Weighted clusters for the spin-1/2 XY model on the simplex-decorated quartz net, J = (−1, −1, −1, −1), Δ = 0

Spins 1/2 sit on the infinite quartz net with every site replaced by a fully connected group of sites, one for each of its bonds. Its 3D cell has twelve sites (A1 to A12), and A12(−1,−1,0) is A12 shifted by (−1,−1,0) cells. Each cell's 24 bonds form four symmetry classes:
class 1, J₁ = −1: A1–A3, A2–A9, A4–A7, A5–A11, A6–A10, A8–A12 (making dimers)
class 2, J₂ = −1: A1–A12, A2–A4, A3–A8, A5–A6, A7–A9, A10–A11 (making dimers)
class 3, J₃ = −1: A1–A8, A2–A7, A3–A12, A4–A9, A5–A10, A6–A11 (making dimers)
class 4, J₄ = −1: A1–A2, A3–A5, A4–A12(−1,−1,0), A6–A8(0,−1,0), A7–A10(−1,0,−1), A9–A11(0,0,−1) (making dimers)
H = Σ J (SˣᵢSˣⱼ + SʸᵢSʸⱼ + Δ SᶻᵢSᶻⱼ) counts each bond once, with Δ = 0 and ħ = 1. Bound the ground-state energy per site, e.

Bounds are rounded outwards (lower ones down, upper ones up). Gaps and percentages come from the printed numbers.

Let t₁, t₂, t₃, t₄ be the means of ⟨SˣSˣ + SʸSʸ⟩ over each class and z₁, z₂, z₃, z₄ those of ⟨SᶻSᶻ⟩ over each class. Then e = −0.5 t₁ − 0.5 t₂ − 0.5 t₃ − 0.5 t₄. One bond splits by its total Sᶻ, with levels −0.5, 0.5, 0. Term by term, e ≥ −2 × 0.5 = −1.0000.

Any state bounds e from above. These repeat a unit along the given cell vectors, perhaps with commuting or disjoint gates on top, so that interval arithmetic can evaluate them on the infinite lattice.
optimized unit | repeated by | e ≤
twelve unentangled spins | (1,0,0) (0,1,0) (0,0,1) | −0.5 + 10⁻⁶
twelve spins with 24 commuting gates exp(−iθSᶻSᶻ), one a bond, in local axes | (1,0,0) (0,1,0) (0,0,1) | −0.5542
one 16-site and one 8-site cluster | (1,0,0) (0,1,0) (0,0,2) | −0.5523
one 16-site and one 8-site cluster joined by six 4-site gates | (1,0,0) (0,1,0) (0,0,2) | −0.5592

For Anderson's cluster bound, spread one cell's total couplings, −6 for t₁, −6 for t₂, −6 for t₃, −6 for t₄, 0 for z₁, 0 for z₂, 0 for z₃ and 0 for z₄, over the matching terms in a cluster, to make an operator W. Averaged over its symmetry copies, ⟨W⟩ = 12e in the ground state, so e ≥ λ/12 for its lowest eigenvalue λ. The weights can be tuned, and other terms added with weights that cancel over equivalent places, since neither changes that average. These are six of 50 clusters tried with tuned weights, each the best trade-off of bound and simplicity in its size range, except V, picked as a weaker contrast:
I, a class-1 bond with its four neighbours: A1, A3, A8, A12, A2, A5
II, a tetrahedron with its four neighbours: A1, A3, A8, A12, A2, A5, A6(0,1,0), A4(1,1,0)
III, a class-4 bond with its six neighbours and two further sites: A1, A2, A3, A9, A4, A12, A7, A8, A5, A11(0,0,−1)
IV, a class-4 bond with its six neighbours and four further sites: A1, A2, A3, A9, A4, A12, A7, A8, A5, A11(0,0,−1), A4(1,1,0), A12(−1,−1,0)
V, a tetrahedron with its four neighbours and four further sites: A1, A3, A8, A12, A2, A5, A6(0,1,0), A4(1,1,0), A9, A11, A10(0,1,0), A7(1,1,0)
VI, a class-2 bond with its four neighbours and eight further sites: A1, A12, A3, A8, A2, A4(1,1,0), A9, A7(1,1,0), A4, A2(1,1,0), A7, A9(1,1,0), A5, A6(0,1,0)

The table has certified lower bounds on e, with the number of free weights in brackets. The gap is from a row's best bound to the best trial state's energy, relative to that energy's magnitude, 0.5592.
cluster | sites | bonds by class | equal weights | tuned weights | added pair terms | added four-site terms | gap | seconds
I | 6 | 2+2+2+2 | −0.6158 | −0.6074 (2) | none free | −0.6071 (3) | 8.6% | 0.2
II | 8 | 2+2+2+4 | −0.5912 | none free | none free | none free | 5.7% | 0.1
III | 10 | 4+4+4+3 | −0.6023 | −0.5831 (8) | −0.5829 (14) | not run | 4.2% | 0.5
IV | 12 | 4+4+4+5 | −0.5930 | −0.5791 (10) | −0.5787 (22) | not run | 3.5% | 3
V | 12 | 6+2+2+4 | −0.6116 | −0.5838 (2) | −0.5816 (4) | not run | 4.0% | 1
VI | 14 | 6+6+6+4 | −0.6021 | −0.5756 (16) | −0.5739 (36) | not run | 2.6% | 20
On VI, tuned weights close 62% of the gap from −0.6021 and added pair terms 4.0%.

Number the sites of IV from 1 to 12. Each row's terms share its weight evenly.
for | terms | equal weight | mean in a ground state of that W | tuned weight
t₁ | 1–3, 2–4 | −3 | 0.294 | −8.5
t₁ | 5–7, 6–8 | −3 | 0.302 | 2.5
t₂ | 1–6, 2–5 | −3 | 0.294 | −8.5
t₂ | 3–8, 4–7 | −3 | 0.302 | 2.5
t₃ | 1–8, 2–7 | −3 | 0.319 | −7.7
t₃ | 3–6, 4–5 | −3 | 0.285 | 1.7
t₄ | 1–2 | −1.2 | 0.184 | −3.7
t₄ | 3–9, 4–10 | −2.4 | 0.315 | −1.1
t₄ | 5–12, 6–11 | −2.4 | 0.315 | −1.2
z₁ | 1–3, 2–4 | 0 | −0.050 | −4
z₁ | 5–7, 6–8 | 0 | −0.057 | 4
z₂ | 1–6, 2–5 | 0 | −0.050 | −4
z₂ | 3–8, 4–7 | 0 | −0.057 | 4
z₃ | 1–8, 2–7 | 0 | −0.070 | −3.7
z₃ | 3–6, 4–5 | 0 | −0.046 | 3.7
z₄ | 1–2 | 0 | −0.022 | 1.2
z₄ | 3–9, 4–10 | 0 | −0.077 | −0.6
z₄ | 5–12, 6–11 | 0 | −0.077 | −0.6
Equal weights let t₄ be 0.184 on 1–2 but 0.315 on the equivalent 5–12. Tuning gives these two terms the weights −3.7 and −0.60, and both means become 0.262 in a mixture of the tuned W's lowest states. For total Sᶻ = 0, 1, 2, 3, 4, W's lowest levels are −6.9490, −6.9144, −6.7938, −6.3264, −5.2706, and no other sector goes below the least of them. With these rounded weights, interval Cholesky factorization proves W ≥ −6.9490, so e ≥ −0.5791.

The best lower bound is the table's entry for VI with added pair terms, whose certificate isn't printed. So −0.5739 ≤ e ≤ −0.5592, which is 0.0592 to 0.0739 below the unentangled state's −0.5. Quantum Monte Carlo on 768 sites at temperature 1/40 gives an uncertified −0.5619 ± 0.0001, 82% of the way from the lower bound to the upper.
uncertified mean | optimum of cluster VI | best trial state | difference × coefficient in e
t₁ | 0.2954 | 0.2928 | 0.0013
t₂ | 0.2941 | 0.2929 | 0.0006
t₃ | 0.2954 | 0.2932 | 0.0011
t₄ | 0.2627 | 0.2396 | 0.0116
z₁ | −0.0503 | −0.0486 | 0.0000
z₂ | −0.0500 | −0.0487 | 0.0000
z₃ | −0.0503 | −0.0486 | 0.0000
z₄ | −0.0431 | −0.0350 | 0.0000
The last column adds up to 0.0146, which differs from cluster VI's gap of 0.0147 owing to rounding.

Retuning cluster IV, without added terms, at other values of Δ gives these bounds, beside some of its uncertified means:
Δ | e ≥ | z₁ | z₂ | z₃ | z₄
−0.6 | −0.6465 | −0.06 | −0.06 | −0.06 | −0.06
−0.4 | −0.6228 | −0.06 | −0.06 | −0.06 | −0.06
−0.2 | −0.6002 | −0.06 | −0.06 | −0.06 | −0.05
0.2 | −0.5594 | −0.05 | −0.05 | −0.05 | −0.04
0.4 | −0.5413 | −0.05 | −0.05 | −0.05 | −0.03
0.8 | −0.5111 | −0.03 | −0.03 | −0.03 | −0.03
Used as a trial state at another Δ, the original ground state has energy e + (−0.5 z₁ − 0.5 z₂ − 0.5 z₃ − 0.5 z₄)(Δ), which can't be below that row's bound. Since e ≤ −0.5592, Δ = 0.8 gives 0.5 z₁ + 0.5 z₂ + 0.5 z₃ + 0.5 z₄ ≤ (−0.5111 + 0.5592)/(−0.8) ≤ −0.060 and Δ = −0.6 gives 0.5 z₁ + 0.5 z₂ + 0.5 z₃ + 0.5 z₄ ≥ (−0.6465 + 0.5592)/0.6 ≥ −0.146.